Beyond T2 with three-electron density matrices: H₂NPH⁺ with P–N at 2.7 Å, (8e, 7o)

The model geometry is planar Cs, with these bond lengths in Å: P–N 1.61; N–H1 1.02; N–H2 1.02; P–H3 1.42. Angles: H1–N–P 120°, H2–N–P 126°, H3–P–N 95°. Dihedral: H1–N–P–H3 180°. From there P–N is set to 2.7 Å, the pieces moving rigidly. H is the Coulomb Hamiltonian of 8 electrons in the 7 natural orbitals of a ¹A′ CASSCF/cc-pVDZ solution, with 8 inner orbitals (7 a′, 1 a″) kept full. This finite model is defined by its integrals in double precision, and its lower bounds say nothing about the continuum.

Orbitals (Cs labels; main atomic weights):
1 (a′): P 3s
2 (a′): σ(N–H2); N 2p 45%, H2 1s 34%
3 (a′): σ(P–N); N 2p 63%, N 2s 18%
4 (a″): π(P–N); N 2p 51%, P 3p 49%
5 (a″): π*(P–N); P 3p 51%, N 2p 49%
6 (a′): σ*(P–N); P 3p 67%, N 2p 12%, non-valence 17%
7 (a′): σ*(N–H2); H2 1s 61%, N 2p 25%

The determinant Φ with occupations |2222000⟩ lies at −396.3887 hartree. E is H's lowest singlet eigenvalue, in millihartree (mEh) from there, and −E will be called the correlation energy. How much of the gap that the two-electron conditions leave do the four three-electron conditions close, and which of them matter?

Energy bounds are rounded outwards (lower ones down, upper ones up). The gaps and percentages that follow come from the printed numbers, except the last sentence's shares, which are rounded to add up to 100%.

⟨H⟩ is linear in the one- and two-electron density matrices (the moments), so its minimum under conditions that every state obeys is a lower bound, here certified in interval arithmetic. The minimizing moments are called the optimum. With annihilators a, occupations n = a†a and their total N, ⟨B†B⟩ ≥ 0 for any linear combination B of monomials aa (D), a†a† (Q) or a†a (G). For aaa (T1) or a†aa (T2), the three-electron terms cancel in ⟨B†B + BB†⟩ ≥ 0. The moments are spin-invariant, and obey the sum rules ⟨X(N − 8)⟩ = ⟨XS_z⟩ = 0 for X = 1 or a†a.

Full CI (260 ¹A′ functions) gives a state Ψ with the leading weights |2222000⟩ 0.602, |2220200⟩ 0.350, |2211110⟩ 0.014, |2202020⟩ 0.011, |2200220⟩ 0.0079, |2022002⟩ 0.0042. Ψ proves E ≤ −214.2353 and is numerically exact, so a lower bound's gap to that is its own slack. With two-electron moments alone:
conditions | E ≥ | gap | gap over −E | seconds
DQG | −226.66 | 12.4247 | 5.8% | 0.2
DQG+T1 | −219.00 | 4.7647 | 2.2% | 0.3
DQG+T1+T2 | −214.796 | 0.5607 | 0.26% | 1.9

T1 and T2 each ask only that a sum of two squares be positive. With three-electron moments as further unknowns, each square can be held positive alone: ⟨B†B⟩ ≥ 0 for B of type aaa (D3) and a†a†a† (Q3), which add up to T1, and a†aa (E3) and a†a†a (F3), which add up to T2. The sum rules, now also with X = a†a†aa, tie the 56 electron triples to the 28 pairs. The unknowns grow from 365 to 3,903, and the new conditions are matrices of these sizes, by spatial symmetry.
operators | a′ | a″
D3, Q3, spin 1/2 | 60 | 52
D3, Q3, spin 3/2 | 15 | 20
E3, F3, spin 1/2 | 185 | 158
E3, F3, spin 3/2 | 75 | 72

Each line below adds some of them to DQG+T1+T2. An eigenvalue is the least value of a condition's mean square over B with coefficients of norm 1, and the last column has those below −10⁻⁵ of the conditions left out, at the optimum found. That optimum is uncertified. Its three-electron moments do not enter ⟨H⟩ and need not be unique, so one violated inequality can sometimes be mended at no cost, even where the whole condition cannot.
added | E ≥ | gap over −E | share of the DQG+T1+T2 gap closed | seconds | eigenvalues
D3 and Q3 | −214.792 | 0.26% | 0.7% | 39 | E3 −0.0041, F3 −0.0043
E3 | −214.4237 | 0.088% | 66% | 43 | Q3 −0.0011, F3 −0.0011
F3 | −214.2963 | 0.028% | 89% | 47 | D3 −0.00079, Q3 −0.00002, E3 −0.00083
E3 and F3 | −214.2587 | 0.011% | 96% | 52 | Q3 −0.00001
all four | −214.2573 | 0.010% | 96% | 54 | –

With D3 and Q3, the optimum violates F3, for example on orbitals 2 [σ(N–H2)], 4 [π(P–N)] and 7 [σ*(N–H2)]. Take B₁ = a†₄↑a†₇↑a₂↓ and B₂ = a†₂↑a†₄↑a₇↓.
rounded mean of | Ψ | optimum
B₁†B₁ = n₂↓(1−n₄↑)(1−n₇↑) = n₂↓ − n₂↓n₄↑ − n₂↓n₇↑ + n₂↓n₄↑n₇↑ | 0.3651 | 0.3603
B₂†B₂ = (1−n₂↑)(1−n₄↑)n₇↓ | 0.0028 | 0.0021
B₁†B₂ = (1−n₄↑)a†₂↑a†₂↓a₇↓a₇↑ | −0.0311 | −0.0306
In the last column the cross term's size exceeds the Cauchy–Schwarz limit √(0.3603×0.0021) = 0.0275. For B = B₁ + 10B₂, ⟨B†B⟩ = 0.3603 + 100×0.0021 − 20×0.0306 = −0.0417, against 0.0231 in Ψ. T2 lets this pass, because the optimum's ⟨BB†⟩ is about 61, which makes up for it. Imposing this 2×2 block alone gains next to nothing.

With E3, the optimum violates F3, for example on orbitals 1 [P 3s], 2 [σ(N–H2)], 3 [σ(P–N)], 4 [π(P–N)] and 5 [π*(P–N)]. Take B₁ = a†₁↑a†₂↑a₅↑ and B₂ = a†₁↑a†₃↑a₄↑.
rounded mean of | Ψ | optimum
B₁†B₁ = (1−n₁↑)(1−n₂↑)n₅↑ = n₅↑ − n₁↑n₅↑ − n₂↑n₅↑ + n₁↑n₂↑n₅↑ | 0.00001 | 0.00002
B₂†B₂ = (1−n₁↑)(1−n₃↑)n₄↑ | 0.00002 | −0.00001
B₁†B₂ = −(1−n₁↑)a†₃↑a†₅↑a₄↑a₂↑ | 0.00000 | −0.00014
The last column's −0.00001 for B₂ is already impossible, and the cross term makes it worse. For B = B₁ + B₂, ⟨B†B⟩ = 0.00002 − 0.00001 − 2×0.00014 = −0.00027, against 0.00003 in Ψ. T2 lets this pass, because the optimum's ⟨BB†⟩ is about 0.98, which makes up for it. Imposing this 2×2 block alone gives E ≥ −214.4223, closing 0.7% of the gap of that rung.

With F3, the optimum violates E3, for example on orbitals 2 [σ(N–H2)], 3 [σ(P–N)], 4 [π(P–N)], 6 [σ*(P–N)] and 7 [σ*(N–H2)]. Take B₁ = a†₄↓a₂↓a₂↑, B₂ = a†₄↓a₃↓a₃↑, B₃ = a†₄↓a₆↓a₆↑ and B₄ = a†₄↓a₇↓a₇↑.
rounded mean of | Ψ | optimum
B₁†B₁ = n₂↑n₂↓(1−n₄↓) = n₂↑n₂↓ − n₂↑n₂↓n₄↓ | 0.36520 | 0.36457
B₂†B₂ = n₃↑n₃↓(1−n₄↓) | 0.35368 | 0.35302
B₃†B₃ = (1−n₄↓)n₆↑n₆↓ | 0.00861 | 0.00861
B₄†B₄ = (1−n₄↓)n₇↑n₇↓ | 0.00301 | 0.00298
B₁†B₂ = (1−n₄↓)a†₂↑a†₂↓a₃↓a₃↑ | 0.00065 | 0.00062
B₁†B₃ = (1−n₄↓)a†₂↑a†₂↓a₆↓a₆↑ | −0.00154 | −0.00145
B₁†B₄ = (1−n₄↓)a†₂↑a†₂↓a₇↓a₇↑ | −0.03108 | −0.03095
B₂†B₃ = (1−n₄↓)a†₃↑a†₃↓a₆↓a₆↑ | −0.05316 | −0.05301
B₂†B₄ = (1−n₄↓)a†₃↑a†₃↓a₇↓a₇↑ | −0.00554 | −0.00535
B₃†B₄ = (1−n₄↓)a†₆↑a†₆↓a₇↓a₇↑ | 0.00088 | 0.00023
For B = B₁ + 2B₂ + 11B₃ + 14B₄, the last column gives ⟨B†B⟩ = 0.36457 + 4×0.35302 + 121×0.00861 + 196×0.00298 + 4×0.00062 − 22×0.00145 − 28×0.03095 − 44×0.05301 − 56×0.00535 + 308×0.00023 = −0.05468, against 0.13193 in Ψ. T2 lets this pass, because the optimum's ⟨BB†⟩ is about 190, which makes up for it. Imposing this 4×4 block alone gains next to nothing.

The optima can be compared with Ψ. In this selection, n with no arrow counts both spins, and S is an orbital's spin.
rounded mean of | Ψ | all four | DQG+T1+T2 | DQG
n₁ | 1.997 | 1.997 | 1.997 | 1.992
n₂ | 1.979 | 1.979 | 1.978 | 1.974
n₃ | 1.942 | 1.942 | 1.940 | 1.926
n₄ | 1.258 | 1.258 | 1.267 | 1.290
n₅ | 0.743 | 0.742 | 0.734 | 0.717
n₆ | 0.059 | 0.059 | 0.061 | 0.075
n₇ | 0.022 | 0.022 | 0.023 | 0.026
a†₅↑a†₅↓a₄↓a₄↑ | −0.474 | −0.474 | −0.472 | −0.470
a†₆↑a†₆↓a₃↓a₃↑ | −0.134 | −0.134 | −0.135 | −0.163
a†₇↑a†₇↓a₂↓a₂↑ | −0.083 | −0.083 | −0.083 | −0.094
S₅·S₆ | −0.011 | −0.011 | −0.011 | −0.009
S₃·S₄ | −0.011 | −0.011 | −0.011 | −0.009

So −214.2573 ≤ E ≤ −214.2353. The three-electron conditions divide the gap by about 0.5607/0.0220 = 25, for 28 times the run time. What is left is the sum of the certificate's squares in Ψ. In the one found, before rounding, F3 holds 65%, E3 holds 32% and Q3 holds 3%.